Bounds on the pair-binding energy of a complete bipartite graph of 3 and 4 sites in the attractive Hubbard model

The seven sites have one orbital each, and the 12 bonds are 3–4, 1–4, 1–5, 1–6, 1–7, 2–4, 2–5, 2–6, 2–7, 3–5, 3–6 and 3–7. The Hamiltonian is H = −t Σ hᵢⱼ + U Σ nᵢ↑nᵢ↓, where hᵢⱼ = Σσ (c†ᵢσ cⱼσ + h.c.) hops along a bond. Here t = 1 and U = −1, so energies are in units of t.

E(N) is the lowest energy of this finite lattice model with N electrons and any spin. We bound Δ = E(6) + E(4) − 2E(5).

Bounds are rounded outwards (lower ones down, upper ones up). Differences and percentages come from the printed numbers.

The one-electron levels are ±3.464 and 0 (five times), so five free electrons leave an open shell, with three in the five orbitals at 0.

energy | N = 4 | N = 5 | N = 6 | second difference
free electrons | −6.928 | −6.928 | −6.928 | 0.000
least interaction energy | −2 | −2 | −3 | −1
best determinant found (upper bounds) | −7.936 | −8.272 | −9.111 | −0.503
Lanczos vector (upper bounds) | −8.119 | −8.298 | −9.136 | −0.659

The Lanczos vectors have spins 0, 1/2 and 0. To prove Δ < 0, a lower bound on E(5) must exceed the mean of its neighbours' upper bounds, −8.6275. For each N we minimize ⟨H⟩ over moments for which ⟨A†B⟩ is a positive semidefinite matrix and ⟨A†(Σnᵢ − N)⟩ = 0, averaging over the 144 permutations of the sites that preserve H, and verify the dual solution in interval arithmetic. For N = 5 every multiplet has a member with total Sᶻ = ½, so that is fixed too. At odd N, operators that lead to an impossible sector are set to annihilate the state. Rung 0 draws A and B from 1, cᵢσ, nᵢ, nᵢ↑nᵢ↓, cᵢ↑cᵢ↓ and the spins Sᵢ, and each later rung adds a family, all together with adjoints, spin-rotated images and i ↔ j.

rung | added | most moments | seconds | E(4) ≥ | E(5) ≥ | E(6) ≥ | Δ ≥ | Δ ≤
0 | – | 39 | 0.1 | −8.929 | −8.929 | −9.929 | −2.262 | 0.603
1 | nᵢ↓cᵢ↑ on the 7 sites | 53 | 0.1 | −8.402 | −8.592 | −9.442 | −1.248 | −0.071
2 | c†ⱼ↓cᵢ↑cᵢ↓ on the 12 bonds | 85 | 0.2 | −8.376 | −8.571 | −9.435 | −1.215 | −0.113
3 | nᵢcⱼ↑ on the 12 bonds | 123 | 0.3 | −8.150 | −8.433 | −9.169 | −0.723 | −0.389
4 | c†ᵢσ cⱼσ′ and cᵢσ cⱼσ′ on the 12 bonds | 147 | 0.5 | −8.146 | −8.403 | −9.168 | −0.718 | −0.449
5 | c†ₖ↓cᵢ↑cᵢ↓ on the 9 pairs i, k two bonds apart | 185 | 0.7 | −8.144 | −8.386 | −9.161 | −0.709 | −0.483
6 | nᵢcₖ↑ on the 9 pairs i, k two bonds apart | 208 | 1.0 | −8.139 | −8.336 | −9.157 | −0.700 | −0.583
7 | Sᶻᵢcⱼ↑ + S⁻ᵢcⱼ↓ on the 12 bonds | 264 | 1.6 | −8.128 | −8.331 | −9.155 | −0.687 | −0.593

Rung 1 is the first to prove Δ < 0, so no chemical potential makes N = 5 the ground state. Moving one electron between two separate copies that hold 5 each lowers their total energy by 0.593 to 0.687. Rung 6 shows that the determinants' −0.503 is too high. The last brackets on the three energies are 0.009, 0.033 and 0.019 wide, which makes that on Δ 0.094 wide, or 14% of the trial states' |Δ|.

Rung 7 gives these bounds when it is told less about the sector. With only the mean number fixed, it admits an equal mixture of 4 and 6 electrons, so no list of operators could prove Δ < 0.

rung 7 with | E(4) ≥ | E(5) ≥ | E(6) ≥ | Δ ≥ | Δ ≤
no condition on Sᶻ | −8.128 | −8.647 | −9.155 | −0.687 | 0.039
only ⟨Σnᵢ⟩ = N | −8.134 | −8.647 | −9.156 | −0.694 | 0.039

These are some of the last rung's uncertified moments, with the symmetry-averaged trial states' in brackets.

moment | N = 4 | N = 5 | N = 6
⟨n₁⟩ | 0.691 (0.740) | 0.901 (1.185) | 0.979 (1.237)
⟨n₄⟩ | 0.482 (0.445) | 0.574 (0.362) | 0.765 (0.572)
Σ⟨nᵢ↑nᵢ↓⟩ | 1.245 (1.236) | 1.463 (1.425) | 2.278 (2.267)

Around other electron numbers, rung 7 gives:

N | E(N) ≥ | E(N) ≤ | Δ ≥ | trial Δ | Δ ≤
2 | −7.093 | −7.092 | – | – | –
3 | −7.281 | −7.280 | −0.661 | −0.651 | −0.649
4 | −8.128 | −8.119 | 0.626 | 0.660 | 0.678
5 | −8.331 | −8.298 | −0.687 | −0.659 | −0.593
6 | −9.155 | −9.136 | 0.596 | 0.676 | 0.714
7 | −9.345 | −9.298 | −0.714 | −0.676 | −0.582
8 | −10.155 | −10.136 | 0.596 | 0.676 | 0.714
9 | −10.331 | −10.298 | – | – | –